When does a star of 10 + 5 + 2 relativistic bosons with masses 1, 3 and 4 collapse?

In the 3D continuum, H = Σ √(pᵢ² + mᵢ²) − GΣ mᵢmⱼ/rᵢⱼ, with ħ = c = 1. The bosons are 10 of mass 1 (A), 5 of mass 3 (B) and 2 of mass 4 (C). Bound G*, the coupling beyond which H has no lower bound.

Final and intermediate bounds are rounded outwards (lower ones down, upper ones up), with each t rounded up. Gaps come from the printed bounds.

1. Sharing out the pairs. By Kato's inequality, √(p² + m²) ≥ |p| ≥ 2/(πr) about any point. Split each pair's attraction between its two ends, and call a particle's total its load. Then H ≥ 0 if G times every load is at most 2/π. In units of G, the strengths total 45 for AA, 90 for BB, 16 for CC, 150 for AB, 80 for AC and 120 for BC.
Split evenly, each A carries (45 + 0.5·150 + 0.5·80)/10 = 16, B carries (90 + 0.5·150 + 0.5·120)/5 = 45 and C carries (16 + 0.5·80 + 0.5·120)/2 = 58. So G* ≥ 2/(π·58) ≥ 0.01097.
If A takes all of AB, A takes all of AC and B takes 0.6 of BC, each A carries (45 + 150 + 80)/10 = 27.5, B carries (90 + 0.6·120)/5 = 32.4 and C carries (16 + 0.4·120)/2 = 32. So G* ≥ 2/(π·32.4) ≥ 0.01964.

2. A collapsing state. √(p² + m²) ≤ |p| + m, and e^(−ar) has ⟨|p|⟩ = 8a/(3π). Clouds from e^(−ar) and e^(−br) have ⟨1/r₁₂⟩ = ab(a² + 3ab + b²)/(a + b)³, which is 5a/8 at a = b. Put A in e^(−λr), B in e^(−4λr) and C in e^(−5λr). The kinetic energy is at most the rest mass plus 320λ/(3π). The attraction is Gλ times 45·5·1/8 + 90·5·4/8 + 16·5·5/8 + 150·4·(1² + 3·4 + 4²)/5³ + 80·5·(1² + 3·5 + 5²)/6³ + 120·4·5·(4² + 3·4·5 + 5²)/9³ ≥ 850.76. If that wins, ⟨H⟩ → −∞ as λ grows, so G* ≤ 320/(3π·850.76) ≤ 0.03991.

Result: 0.01964 ≤ G* ≤ 0.03991. Relative to the upper bound, 0.03991, the gaps are 72.5% (even split) and 50.8% (tuned split).

Below collapse, use √(p² + m²) ≥ t|p| + m√(1 − t²) with t ≥ πG·load/2, so that t|p| cancels each load. From above, ⟨√(p² + m²)⟩ ≤ √(⟨p²⟩ + m²). At G = 0.01, t = 0.432, 0.509, 0.503 puts the lowest energy above 10·√(1 − 0.432²) + 15·√(1 − 0.509²) + 8·√(1 − 0.503²) ≥ 28.844. Step 2's state at λ = 0.18 puts it below 10·√(0.18² + 1²) + 5·√(0.72² + 3²) + 2·√(0.9² + 4²) − 0.01·0.18·850.76 ≤ 32.256, against the rest mass 33.

Second case. The bosons are 10 of mass 2 (A), 5 of mass 3 (B) and 2 of mass 10 (C).

1. Sharing out the pairs. In units of G, the strengths total 180 for AA, 90 for BB, 100 for CC, 300 for AB, 400 for AC and 300 for BC.
Split evenly, each A carries (180 + 0.5·300 + 0.5·400)/10 = 53, B carries (90 + 0.5·300 + 0.5·300)/5 = 78 and C carries (100 + 0.5·400 + 0.5·300)/2 = 225. So G* ≥ 2/(π·225) ≥ 0.00282.
If A takes 0.75 of AB, A takes all of AC and B takes 0.8 of BC, each A carries (180 + 0.75·300 + 400)/10 = 80.5, B carries (90 + 0.25·300 + 0.8·300)/5 = 81 and C carries (100 + 0.2·300)/2 = 80. So G* ≥ 2/(π·81) ≥ 0.00785.

2. A collapsing state. Put A in e^(−2λr), B in e^(−3λr) and C in e^(−6λr). The kinetic energy is at most the rest mass plus 376λ/(3π). The attraction is Gλ times 180·5·2/8 + 90·5·3/8 + 100·5·6/8 + 300·2·3·(2² + 3·2·3 + 3²)/5³ + 400·2·6·(2² + 3·2·6 + 6²)/8³ + 300·3·6·(3² + 3·3·6 + 6²)/9³ ≥ 2660.9. If that wins, ⟨H⟩ → −∞ as λ grows, so G* ≤ 376/(3π·2660.9) ≤ 0.01500.

Result: 0.00785 ≤ G* ≤ 0.01500. Relative to the upper bound, 0.01500, the gaps are 81.2% (even split) and 47.7% (tuned split).

At G = 0.005, t = 0.633, 0.637, 0.629 puts the lowest energy above 20·√(1 − 0.633²) + 15·√(1 − 0.637²) + 20·√(1 − 0.629²) ≥ 42.59. Step 2's state at λ = 0.33 puts it below 10·√(0.66² + 2²) + 5·√(0.99² + 3²) + 2·√(1.98² + 10²) − 0.005·0.33·2660.9 ≤ 52.86, against the rest mass 55.

Third case. The bosons are 10 of mass 3 (A), 5 of mass 4 (B) and 2 of mass 6 (C).

1. Sharing out the pairs. In units of G, the strengths total 405 for AA, 160 for BB, 36 for CC, 600 for AB, 360 for AC and 240 for BC.
Split evenly, each A carries (405 + 0.5·600 + 0.5·360)/10 = 88.5, B carries (160 + 0.5·600 + 0.5·240)/5 = 116 and C carries (36 + 0.5·360 + 0.5·240)/2 = 168. So G* ≥ 2/(π·168) ≥ 0.003789.
If A takes 0.49 of AB, A takes all of AC and B takes 0.27 of BC, each A carries (405 + 0.49·600 + 360)/10 = 105.9, B carries (160 + 0.51·600 + 0.27·240)/5 ≤ 106.2 and C carries (36 + 0.73·240)/2 = 105.6. So G* ≥ 2/(π·106.2) ≥ 0.005994.

2. A collapsing state. Put A in e^(−3λr), B in e^(−4λr) and C in e^(−5λr). The kinetic energy is at most the rest mass plus 480λ/(3π). The attraction is Gλ times 405·5·3/8 + 160·5·4/8 + 36·5·5/8 + 600·3·4·(3² + 3·3·4 + 4²)/7³ + 360·3·5·(3² + 3·3·5 + 5²)/8³ + 240·4·5·(4² + 3·4·5 + 5²)/9³ ≥ 4050.5. If that wins, ⟨H⟩ → −∞ as λ grows, so G* ≤ 480/(3π·4050.5) ≤ 0.012574.

Result: 0.005994 ≤ G* ≤ 0.012574. Relative to the upper bound, 0.012574, the gaps are 69.9% (even split) and 52.3% (tuned split).

At G = 0.004, t = 0.666, 0.668, 0.664 puts the lowest energy above 30·√(1 − 0.666²) + 20·√(1 − 0.668²) + 12·√(1 − 0.664²) ≥ 46.23. Step 2's state at λ = 0.29 puts it below 10·√(0.87² + 3²) + 5·√(1.16² + 4²) + 2·√(1.45² + 6²) − 0.004·0.29·4050.5 ≤ 59.71, against the rest mass 62.